Weighted clusters for the transverse-field Ising ferromagnet on the frustrated bilayer kagome lattice, J = (−1, −1, −1), h = 7

Spins 1/2 with Pauli matrices X, Y, Z sit on the infinite frustrated bilayer kagome lattice. Its 2D cell has six sites (A1 to A6), and A3(−1,1) is A3 shifted by (−1,1) cells. Each cell's 27 bonds form three symmetry classes:
class 1, J₁ = −1: A1–A3, A1–A3(−1,1), A1–A5, A1–A5(0,1), A2–A4, A2–A4(1,−1), A2–A6, A2–A6(1,0), A3–A5, A3–A5(1,0), A4–A6, A4–A6(0,1) (in a layer, making separate nets)
class 2, J₂ = −1: A1–A4, A2–A3, A5–A6 (rungs, making dimers)
class 3, J₃ = −1: A1–A2, A1–A2(−1,1), A1–A6, A1–A6(0,1), A2–A5, A2–A5(1,0), A3–A4, A3–A4(1,−1), A3–A6, A3–A6(1,0), A4–A5, A4–A5(0,1) (diagonals between the layers, making a connected net)
H = Σ J ZᵢZⱼ − h Σ Xᵢ counts each bond once, with h = 7. Bound the ground-state energy per site, e.

Bounds are rounded outwards (lower ones down, upper ones up). Gaps and percentages come from the printed numbers.

Let z₁, z₂, z₃ be the means of ⟨ZZ⟩ over each class and x that of ⟨X⟩ over the sites. Then e = −2z₁ − 0.5 z₂ − 2z₃ − 7x. A site's X term anticommutes with its half of its bonds, of norm 4.5. Their squares add, so e ≥ −√(7² + 4.5²) ≥ −8.3217.

Any state bounds e from above. These repeat a unit along the given cell vectors, perhaps with commuting or disjoint gates on top, so that interval arithmetic can evaluate them on the infinite lattice.
optimized unit | repeated by | e ≤
six unentangled spins | (1,0) (0,1) | −7.2222
six spins with 27 commuting gates exp(−iθSᶻSᶻ), one a bond, in local axes | (1,0) (0,1) | −7.2888
one 16-site and one 8-site cluster | (2,−2) (1,1) | −7.2631
one 16-site and one 8-site cluster joined by five 4-site gates | (2,−2) (1,1) | −7.2801

For Anderson's cluster bound, spread one cell's total couplings, −12 for z₁, −3 for z₂, −12 for z₃ and −42 for x, over the matching terms in a cluster, to make an operator W. Averaged over its symmetry copies, ⟨W⟩ = 6e in the ground state, so e ≥ λ/6 for its lowest eigenvalue λ. The weights can be tuned, and other terms added with weights that cancel over equivalent places, since neither changes that average. These are six of 48 clusters tried with tuned weights, each the best trade-off of bound and simplicity in its size range, except V, picked as a weaker contrast:
I, a 5-site simplex: A1, A2, A4, A5, A6
II, a 5-site simplex with two of its 13 neighbours: A1, A2, A4, A5, A6, A6(1,0), A4(1,−1)
III, A1 with eight of its nine neighbours: A1, A3, A5, A5(0,1), A3(−1,1), A2, A6, A6(0,1), A2(−1,1)
IV, a class-2 bond with its eight neighbours: A1, A4, A2, A3, A5, A6, A5(0,1), A6(0,1), A2(−1,1), A3(−1,1)
V, a triangle with eight of its 15 neighbours: A1, A2, A6, A3, A5, A4(0,−1), A4(1,−1), A2(−1,0), A6(1,0), A6(0,1), A2(−1,1)
VI, a class-1 triangle with nine of its 15 neighbours: A1, A3, A5, A2, A4, A6, A1(0,−1), A3(−1,0), A5(1,0), A5(0,1), A1(1,−1), A3(−1,1)

The table has certified lower bounds on e, with the number of free weights in brackets. The gap is from a row's best bound to the best trial state's energy, relative to that energy's magnitude, 7.2888.
cluster | sites | bonds by class | equal weights | tuned weights | added pair terms | added three-site terms | gap | seconds
I | 5 | 4+2+4 | −7.6460 | −7.6379 (5) | −7.6379 (11) | −7.6379 (34) | 4.8% | 0.1
II | 7 | 7+2+4 | −7.7249 | −7.5177 (8) | −7.5118 (18) | −7.5118 (64) | 3.1% | 0.5
III | 9 | 8+4+8 | −7.5805 | −7.4517 (5) | −7.4500 (17) | −7.4491 (82) | 2.2% | 1
IV | 10 | 12+5+12 | −7.5034 | −7.4118 (4) | −7.4113 (10) | −7.4112 (33) | 1.7% | 1
V | 11 | 11+2+10 | −7.6373 | −7.4377 (15) | −7.4144 (65) | not run | 1.7% | 15
VI | 12 | 15+3+12 | −7.5883 | −7.4074 (6) | −7.3918 (14) | not run | 1.4% | 4
On VI, tuned weights close 60% of the gap from −7.5883 and added pair terms 5.2%.

Number the sites of IV from 1 to 10. Each row's terms share its weight evenly.
for | terms | equal weight | mean in a ground state of that W | tuned weight
z₁ | 1–4, 1–5, 1–7, 1–10, 2–3, 2–6, 2–8, 2–9 | −8 | 0.352 | −12
z₁ | 3–6, 4–5, 7–10, 8–9 | −4 | 0.305 | 0
z₂ | 1–2 | −0.6 | 0.438 | −3
z₂ | 3–4, 5–6, 7–8, 9–10 | −2.4 | 0.285 | 0
z₃ | 1–3, 1–6, 1–8, 1–9, 2–4, 2–5, 2–7, 2–10 | −8 | 0.352 | −12
z₃ | 3–5, 4–6, 7–9, 8–10 | −4 | 0.305 | 0
x | 1, 2 | −8.4 | 0.775 | −27.4
x | 3, 4, 5, 6, 7, 8, 9, 10 | −33.6 | 0.878 | −14.6
Equal weights let x be 0.775 on site 1 but 0.878 on the equivalent site 3. Tuning gives these two terms the weights −14 and −1.8, and both means become 0.859 in a mixture of the tuned W's lowest states. With these rounded weights, interval Cholesky factorization proves W ≥ −44.4705, so e ≥ −7.4118.

The best lower bound is the table's entry for VI with added pair terms, whose certificate isn't printed. So −7.3918 ≤ e ≤ −7.2888, which is 0.0666 to 0.1696 below the unentangled state's −7.2222. Quantum Monte Carlo on 864 sites at temperature 1/10 gives an uncertified −7.2960 ± 0.0018, 93% of the way from the lower bound to the upper.
uncertified mean | optimum of cluster VI | best trial state | difference × coefficient in e
z₁ | 0.3018 | 0.3368 | −0.0700
z₂ | 0.2904 | 0.3468 | −0.0282
z₃ | 0.3017 | 0.3368 | −0.0702
x | 0.8628 | 0.8240 | 0.2716
The last column adds up to 0.1032, which differs from cluster VI's gap of 0.1030 owing to rounding.

Retuning cluster IV, without added terms, at other values of h gives these bounds, beside its uncertified means:
h | e ≥ | z₁ | z₂ | z₃ | x
1 | −4.5556 | 0.99 | 0.99 | 0.99 | 0.11
3 | −5.0029 | 0.89 | 0.89 | 0.89 | 0.34
5 | −5.9281 | 0.65 | 0.65 | 0.65 | 0.60
9 | −9.2387 | 0.16 | 0.16 | 0.16 | 0.95
11 | −11.1666 | 0.10 | 0.10 | 0.10 | 0.97
15 | −15.1040 | 0.06 | 0.06 | 0.06 | 0.99
Used as a trial state at another h, the original ground state has energy e + (−x)(h − 7), which can't be below that row's bound. Since e ≤ −7.2888, h = 11 gives x ≤ (−11.1666 + 7.2888)/(−4) ≤ 0.970 and h = 5 gives x ≥ (−5.9281 + 7.2888)/2 ≥ 0.680.